The equation of state of the Hubbard model on a chain with four-rings, pentagons and four sites per cell

Spin-½ electrons move on an infinite one-dimensional lattice with sites A, B, C and D in each cell. Each cell's bonds, with the far end's cell offset in brackets, are of three types:
  α: A–C, B–C, B–C(1), C–A(1)
  β: C–D
  γ: D–D(1)
Coordination numbers are 2 for A and B, 5 for C, and 3 for D.

  H = −Σ_bonds t T_ij + Σ_sites U d_i,

with T_ij = Σ_σ (c†_iσ c_jσ + h.c.), n_i = n_i↑ + n_i↓ and d_i = n_i↑ n_i↓. Here t = 1 and U = 3. Let e(n) be the ground-state energy per site at n electrons per site. What do bounds on it prove about the chemical potential, the charge gap at n = 3/2 and phase separation?

Bounds are rounded outwards (lower ones down, upper ones up), and the lines' intercepts down. Percentages come from the printed numbers.

Lower bounds come from Anderson's argument. In a symmetry-averaged state equivalent terms have equal means, so one cell of H − μ Σ n_i has the same mean as any cluster operator h with the same total coefficient for each type of term. That mean is at least the lowest level of h over all particle numbers. The equivalent sites are A ~ B. The coefficients are optimized on the sites B0 C0 D0 D1, and then on B0 C0 D0 A1 B1 C1 D1 A2, there with T_ij and S_i·S_j allowed on further pairs (S_i the spin at i), in 6 s a point. Sites are named by position, so B1 is site B of cell 1. Upper bounds are from matrix-product states of bond dimension up to 56. The gap between the two is given relative to the energy that the upper bound gains over uncorrelated sites, filled at random so as to minimize just the on-site terms.

At n = 3/2, with sites numbered from 1 as listed, the coefficients on four sites, at μ = 4.96, round to
  h = −4 T_12 − T_23 − T_34 + 6 d_1 + 3 d_2 + 3.47 d_3 − 0.47 d_4 − 9.92 n_1 − 4.96 n_2 − 4.9 n_3 − 0.06 n_4.
With 0, 1, 2, … electrons the lowest levels are about 0.00, −12.18, −21.53, −26.64, −29.18, −29.54, −29.604, −29.12, −27.68. The proved minimum gives e ≥ [−29.6043 + 4.96 × 6]/4 ≥ 0.038.

The table's other lower bounds, including all those on 8 sites, come from separate certificates that are not shown. Unless stated otherwise, what follows uses the better lower bound in each row. Each certificate holds at every density, as a line of slope μ below e(n).
n | lower bound, 4 sites | lower bound, 8 sites | upper bound | uncorrelated sites | gap | the better bound's line
1/8 | −0.407 | −0.407 | −0.385 | 0 | 5.7% | −0.001 − 3.255n
1/4 | −0.810 | −0.775 | −0.681 | 0 | 14% | −0.337 − 1.754n
1/2 | −1.462 | −1.088 | −0.966 | 0 | 13% | −0.721 − 0.734n
3/4 | −1.804 | −1.173 | −0.947 | 0 | 24% | −1.53 + 0.476n
1 | −1.907 | −0.992 | −0.776 | 0 | 28% | −2.51 + 1.518n
5/4 | −1.054 | −0.429 | −0.240 | 0.750 | 19% | −3.564 + 2.508n
3/2 | 0.038 | 0.357 | 0.455 | 1.500 | 9.4% | −5.954 + 4.207n
13/8 | 0.725 | 0.902 | 1.010 | 1.875 | 12% | −6.622 + 4.63n
7/4 | 1.440 | 1.565 | 1.615 | 2.250 | 7.9% | −7.831 + 5.369n
Exactly, e(0) = 0 and e(2) = 3.

Since e is convex, its slopes on either side of n lie between those of any chords to a lower and a higher density. The best chords give:
  n = 1/8: μ ≥ (−0.407 − 0)/0.125 ≥ −3.26 and μ ≤ (−0.681 + 0.407)/0.125 ≤ −2.19
  n = 1/4: μ ≥ (−0.775 − 0)/0.25 ≥ −3.10 and μ ≤ (−0.966 + 0.775)/0.25 ≤ −0.76
  n = 1/2: μ ≥ (−1.088 + 0.681)/0.25 ≥ −1.63 and μ ≤ (−0.947 + 1.088)/0.25 ≤ 0.57
  n = 3/4: μ ≥ (−1.173 + 0.966)/0.25 ≥ −0.83 and μ ≤ (−0.776 + 1.173)/0.25 ≤ 1.59
  n = 1: μ ≥ (−0.992 + 0.966)/0.5 ≥ −0.06 and μ ≤ (0.455 + 0.992)/0.5 ≤ 2.90
  n = 5/4: μ ≥ (−0.429 + 0.776)/0.25 ≥ 1.38 and μ ≤ (0.455 + 0.429)/0.25 ≤ 3.54
  n = 3/2: μ ≥ (0.357 + 0.240)/0.25 ≥ 2.38 and μ ≤ (1.615 − 0.357)/0.25 ≤ 5.04
  n = 13/8: μ ≥ (0.902 − 0.455)/0.125 ≥ 3.57 and μ ≤ (3 − 0.902)/0.375 ≤ 5.60
  n = 7/4: μ ≥ (1.565 − 0.455)/0.25 ≥ 4.44 and μ ≤ (3 − 1.565)/0.25 ≤ 5.74
The charge gap at n = 3/2, the jump of the slope, is at most 5.04 − 2.38 = 2.66. Chords cannot show that it is positive.

If two densities coexist, e is linear between them. That rules out these pairs, and any that enclose them:
  1/8 and 1/2: mixed with weights 2/3 and 1/3, they have energy at least −0.634, but e(1/4) ≤ −0.681;
  1/4 and 1: mixed with weights 2/3 and 1/3, they have energy at least −0.848, but e(1/2) ≤ −0.966;
  1/2 and 5/4: mixed with weights 1/3 and 2/3, they have energy at least −0.649, but e(1) ≤ −0.776;
  3/4 and 3/2: mixed with weights 2/3 and 1/3, they have energy at least −0.663, but e(1) ≤ −0.776;
  5/4 and 13/8: mixed with weights 1/3 and 2/3, they have energy at least 0.458, but e(3/2) ≤ 0.455;
  3/2 and 2: mixed with weights 1/2 and 1/2, they have energy at least 1.678, but e(7/4) ≤ 1.615.

At a given μ the density minimizes e − μn. A line a + sn and a trial value Φ of e − μn then require a + (s − μ)n ≤ Φ.
  At μ = −1.5 the state with n = 1/4 reaches −0.306, so n ≥ (−0.306 + 0.001)/(−3.255 + 1.5) ≥ 0.17 and n ≤ (−0.306 + 0.721)/(−0.734 + 1.5) ≤ 0.55.
  At μ = 0 the state with n = 1/2 reaches −0.966, so n ≥ (−0.966 + 0.337)/(−1.754) ≥ 0.35 and n ≤ (−0.966 + 2.510)/1.518 ≤ 1.02.
  At μ = 2 the state with n = 1 reaches −2.776, so n ≥ (−2.776 + 1.530)/(0.476 − 2) ≥ 0.81 and n ≤ (−2.776 + 5.954)/(4.207 − 2) ≤ 1.44.
  At μ = 3.5 the state with n = 3/2 reaches −4.795, so n ≥ (−4.795 + 3.564)/(2.508 − 3.5) ≥ 1.24 and n ≤ (−4.795 + 6.622)/(4.63 − 3.5) ≤ 1.62.